Is there a gap in a qutrit chain with the moves 01 ↔ 10 and 12 ↔ 21?

Each site of an infinite chain has the states |0⟩, |1⟩, |2⟩, and H = Σhᵢ, where hᵢ acts on 2 consecutive sites as P₁ + P₂ + (1/2)P₃, with orthogonal projectors on
P₁: 2|01⟩ − |10⟩
P₂: |12⟩ − 3|21⟩
P₃: the span of |11⟩, |20⟩, |22⟩
Bound Δ, the infimum of the positive spectrum over all finite defects and domain walls between zero-energy states.

All bounds are rounded outwards (lower ones down, upper ones up). The percentage width comes from the printed bounds, as does the percentage after “at least”, which is rounded down.

The moves conserve the counts N(1) and N(2). Up to period 3, the repeating pattern on which no term acts is 0.

Upper bounds. H maps a finite defect in such patterns only to other shapes and positions of it, and any positive level among these is at least Δ (z is the Bloch phase per step, tried at ±1). A search of hundreds of defects for low levels gave this example:
- …000 1 000… only hops, in steps of 1. On it 5H = 5 − 2z − 2z⁻¹. At z = 1 this is 1/5.

On 3 sites, h₁+h₂ splits the strings on which it acts into connected classes:
001 010 100: [[4,−2,0], [−2,5,−2], [0,−2,1]]/5, eigenvalues 0, 3/5, 7/5
011 101 110: [[13,−4,0], [−4,10,−4], [0,−4,7]]/10, characteristic polynomial (x − 1)(100x² − 200x + 59), eigenvalues (10 − √41)/10, 1, (10 + √41)/10
012 021 102: [[9,−3,−4], [−3,9,0], [−4,0,2]]/10, characteristic polynomial x(25x² − 50x + 23), eigenvalues 0, (5 − √2)/5, (5 + √2)/5
020 (and 3 more with this spectrum): 1/2
111 (and 2 more with this spectrum): 1
112 121 211 (and 1 more with this spectrum): [[6,−3,0], [−3,10,−3], [0,−3,14]]/10, characteristic polynomial (x − 1)(50x² − 100x + 33), eigenvalues (10 − √34)/10, 1, (10 + √34)/10
120 201 210: [[6,0,−3], [0,13,−4], [−3,−4,11]]/10, characteristic polynomial 200x³ − 600x² + 524x − 129, eigenvalues 0.420, 0.933, 1.65

A short certificate, checked exactly, is M = {h₁,h₂} + ΣᵢΣ_P aᵢ(P) g(P) Pᵢ ≥ 0, where h = Σg(P) P:
projector | g | a₁, a₂ | g − Σa
P₁ | 1 | 0.4, 0.41 | 0.19
P₂ | 1 | 0.6, 0.21 | 0.19
P₃ | 1/2 | 0.23, 0.08 | 0.19
The anticommutators have total weight 1 at distance 1, as in H², and farther terms commute and have products ≥ 0. So the translates of M add up to at most H² − 0.19H, and Δ ≥ 0.19. On each class of connected states on which a term acts, M is
001 010 100: [[164,−242,80], [−242,361,−120], [80,−120,40]]/500, characteristic polynomial x(12500x² − 14125x + 42), eigenvalues 0, 0.00298, 1.13
011 101 110: [[1160,−680,160], [−680,728,−444], [160,−444,397]]/1000, eigenvalues 0.00109, 0.511, 1.77
012 021 102: [[501,−303,−200], [−303,189,120], [−200,120,80]]/1000, characteristic polynomial x(12500x² − 9625x + 46), eigenvalues 0, 0.00481, 0.765
020 (and 1 more with this spectrum): 1/25
111 (and 2 more with this spectrum): 131/200
112 121 211: [[236,−243,90], [−243,429,−600], [90,−600,1480]]/1000, eigenvalues 0.000392, 0.371, 1.77
120 201 210: [[200,120,−390], [120,1243,−724], [−390,−724,982]]/1000, eigenvalues 0.00399, 0.503, 1.92
122 212 221: [[200,−360,90], [−360,741,−483], [90,−483,1204]]/1000, eigenvalues 0.00114, 0.581, 1.56
200 (and 1 more with this spectrum): 23/200

Lower bounds. Let εₘ be the least nonzero level of m consecutive terms with open ends. Terms more than 1 apart commute, so their products are ≥ 0, and ‖h‖ ≤ 1. Squaring the block and adding its translates, as Knabe did, then gives Δ ≥ (mεₘ − 1)/(m − 1). Gosset and Mozgunov's weights j(m + 1 − j) on the terms give (ε₇ − 1/12) at m = 7. More flexibly, a semidefinite program makes Σᵢⱼhᵢhⱼ/(m − |i − j|) − γΣhᵢ/m + Y⊗1 − 1⊗Y ≥ 0 on the block, where Y acts on the excited states of m − 1 terms, within each class of strings that they connect. Over all translates Y cancels and only distant products are missing, so H² ≥ γH and Δ ≥ γ.
m | largest matrix | εₘ ≥ | in the class of | Knabe | Gosset–Mozgunov | unknowns in Y | γ | seconds
2 | 3 | 0.3596 | 011 | none | none | 5 | 0.199999 | 0.03
3 | 6 | 0.3014 | 0011 | none | 0.00194 | – | not run | 0.01
4 | 10 | 0.2711 | 00011 | 0.0281 | 0.0846 | – | not run | 0.03
5 | 20 | 0.2532 | 000011 | 0.0665 | 0.120 | – | not run | 0.06
6 | 35 | 0.2415 | 0000011 | 0.0898 | 0.139 | – | not run | 0.1
7 | 70 | 0.2335 | 00000011 | 0.105 | 0.150 | – | not run | 0.4

What mattered at m = 2. Each version of that inequality is limited by a worst block state (uncertified), whose products at distance 0, 1, … add up to about the best γ, in units of its energy. With Y = 0 it has 64, 36% of its energy on successive terms, whereas Y forces equal shares.
version | % of its energy in the leading parts of h | products by distance | γ
Y = 0 | P₃: 75, P₁: 25 | 0.624, −0.503 | 0.121
full | P₁: 100 | 1.000, −0.800 | 0.199999

So 0.199999 ≤ Δ ≤ 1/5, a width of under 0.001% of the upper bound. The level ε₇ exceeds Δ by at least 16%.